Two qubits with YY coupling, and one mode with anisotropic coupling

With Pauli matrices X, Y, Z and an untruncated oscillator a, in units of a's quantum,
H = 1.5(Z₁ + Z₂) + Y₁Y₂ + a†a + [(X₂ − 0.5iY₂)a† + h.c.].
Bound the ground energy E from below, by sums of squares and by constraints on the ground state's moments.

Bounds are rounded outwards (lower ones down, upper ones up). Gaps and percentages come from the printed numbers, unless stated otherwise.

H is real and commutes with Z₁Z₂(−1)^(a†a). A Ritz state with up to 10 quanta gives E ≤ −3.28391717, which is S ≈ 0.122 below the uncoupled level at −3.162. Dropping the square A†A with A = X₂ − 0.5iY₂ + a leaves −1.25 + 1.5Z₁ + 0.5Z₂ + Y₁Y₂, so E ≥ −3.4861, a gap of 1.7 S.

Any other squares A†A may be dropped too, if what remains acts on the qubits alone. Letting A combine a, a† and qubit operators of the same symmetry gives −3.2934, closing 95% of that gap. Further terms in A, the best pair first, with the runners-up in brackets:
Z₁Z₂a and Z₁Z₂a†: −3.2877, 98% closed (in their place, the pair with Z₂a would reach about −3.2879 and that with Z₁a −3.2907).
Z₁a and Z₁a†: −3.2870, 98% closed (in their place, the pair with Z₂a would reach about −3.2870 and that with X₁X₂a −3.2875).

Pruned and rounded, such a certificate is H = R + Σ Qᵢⱼvᵢ†vⱼ, with Q positive semidefinite and given by its lower triangle:
v = (X₂, iY₂, X₁Z₂, iY₁Z₂, a, a†),
Q = [1.127; −0.759, 0.523; −0.168, 0.074, 0.336; 0.455, −0.269, −0.374, 0.487; 0.872, −0.588, 0.093, 0.127, 0.949; 0.128, −0.088, −0.093, 0.127, 0, 0.051].
Expanding reproduces H's terms with oscillators, here up to adjoints:
X₂a: 0.872 + 0.128 = 1
iY₂a: 0.588 − 0.088 = 0.5
a†a: 0.949 + 0.051 = 1
X₁Z₂a: 0.093 − 0.093 = 0
iY₁Z₂a: −0.127 + 0.127 = 0
What remains is R = −2.524 + 0.752Z₁ − 0.018Z₂ − 0.148X₁X₂ + 0.09Y₁Y₂, whose lowest eigenvalue gives E ≥ −3.297. This short version closes 94% of the first gap.

Allowing every A that is linear in the oscillator is the same as minimizing ⟨H⟩ over moments of degree 2 with all ⟨A†A⟩ ≥ 0, and gives −3.2869. An eigenstate also has ⟨[H, O]⟩ = 0, which that optimum violates. Of the most violated cases, these four gain most, with shares from unrounded bounds:
[H, X₁a] = −X₁X₂ + 0.5iX₁Y₂ − X₁a + 3iY₁a − 2iZ₁Y₂a has the mean 0.027. Imposed alone, it closes 10% of what is left.
[H, Z₁a²] = −2Z₁X₂a + iZ₁Y₂a − 2Z₁a² + 2iX₁Y₂a² has the mean −0.033. Imposed alone, it closes 7.9% of what is left.
[H, X₁Z₂a] = 0.5X₁X₂ − iX₁Y₂ − X₁Z₂a + 3iY₁Z₂a − X₁X₂a² + X₁X₂a†a − 2i(X₁Y₂a² + X₁Y₂a†a) has the mean 0.026. Imposed alone, it closes 7.8% of what is left.
[H, iY₁a] = −iY₁X₂ − 0.5Y₁Y₂ + 3X₁a − iY₁a has the mean −0.026. Imposed alone, it closes 3.5% of what is left.
A ground state has ⟨O†[H, O]⟩ ≥ 0 as well, since O cannot lower its energy. One case limits the fourth moment:
O = a²: ⟨2X₂a†²a − iY₂a†²a + 2a†²a²⟩ ≤ 0.

In the table O runs over the products whose commutator fits the degree, and ⟨Oᵢ†[H, Oⱼ]⟩ is a positive matrix. A row keeps the bound from a subset of its constraints if that came out higher.
constraints | moments | lower bound | gap/S | time
degree 2: squares | 27 | −3.2869 | 0.024 | 10 ms
and [H, O] | 27 | −3.28430 | 0.0031 | 20 ms
and O†[H, O] | 27 | −3.28391746 | 2.4e-6 | 50 ms
degree 4: squares alone | 65 | −3.2869 | 0.024 | 40 ms
and O†[H, O] for O = a² | 65 | −3.283976 | 4.8e-4 | 30 ms
and [H, O] | 65 | −3.2839193 | 1.7e-5 | 40 ms
and O†[H, O] | 65 | −3.28391746* | 2.4e-6 | 0.1 s
*Proved, but the solver was too inaccurate to tell whether these constraints give more.
Squares of degree 4 alone gain nothing, as their quartic terms cannot cancel. The solver's residuals are bounded with the ground state's ‖aᵏψ‖ ≤ 1.5ᵏ, which follows from taking those powers for O. Maximizing ⟨H⟩ under the last row's constraints gives E ≤ −3.2839163 with no trial state.

With ⟨H⟩ held below the Ritz bound, the sixth row encloses these moments of the equal mixture of ground states:
moment | first row's optimum (uncertified) | proved
⟨Z₁⟩ | −0.954 | [−0.9539, −0.9538]
⟨Z₂⟩ | −0.839 | [−0.8432, −0.8430]
⟨Y₁Y₂⟩ | −0.286 | [−0.2889, −0.2888]
⟨X₂a⟩ | −0.338 | [−0.3210, −0.3208]
⟨iY₂a⟩ | 0.157 | [0.1506, 0.1507]
⟨a²⟩ | 0.416 | [0.3961, 0.3963]
⟨a†a⟩ | 0.208 | [0.1912, 0.1915]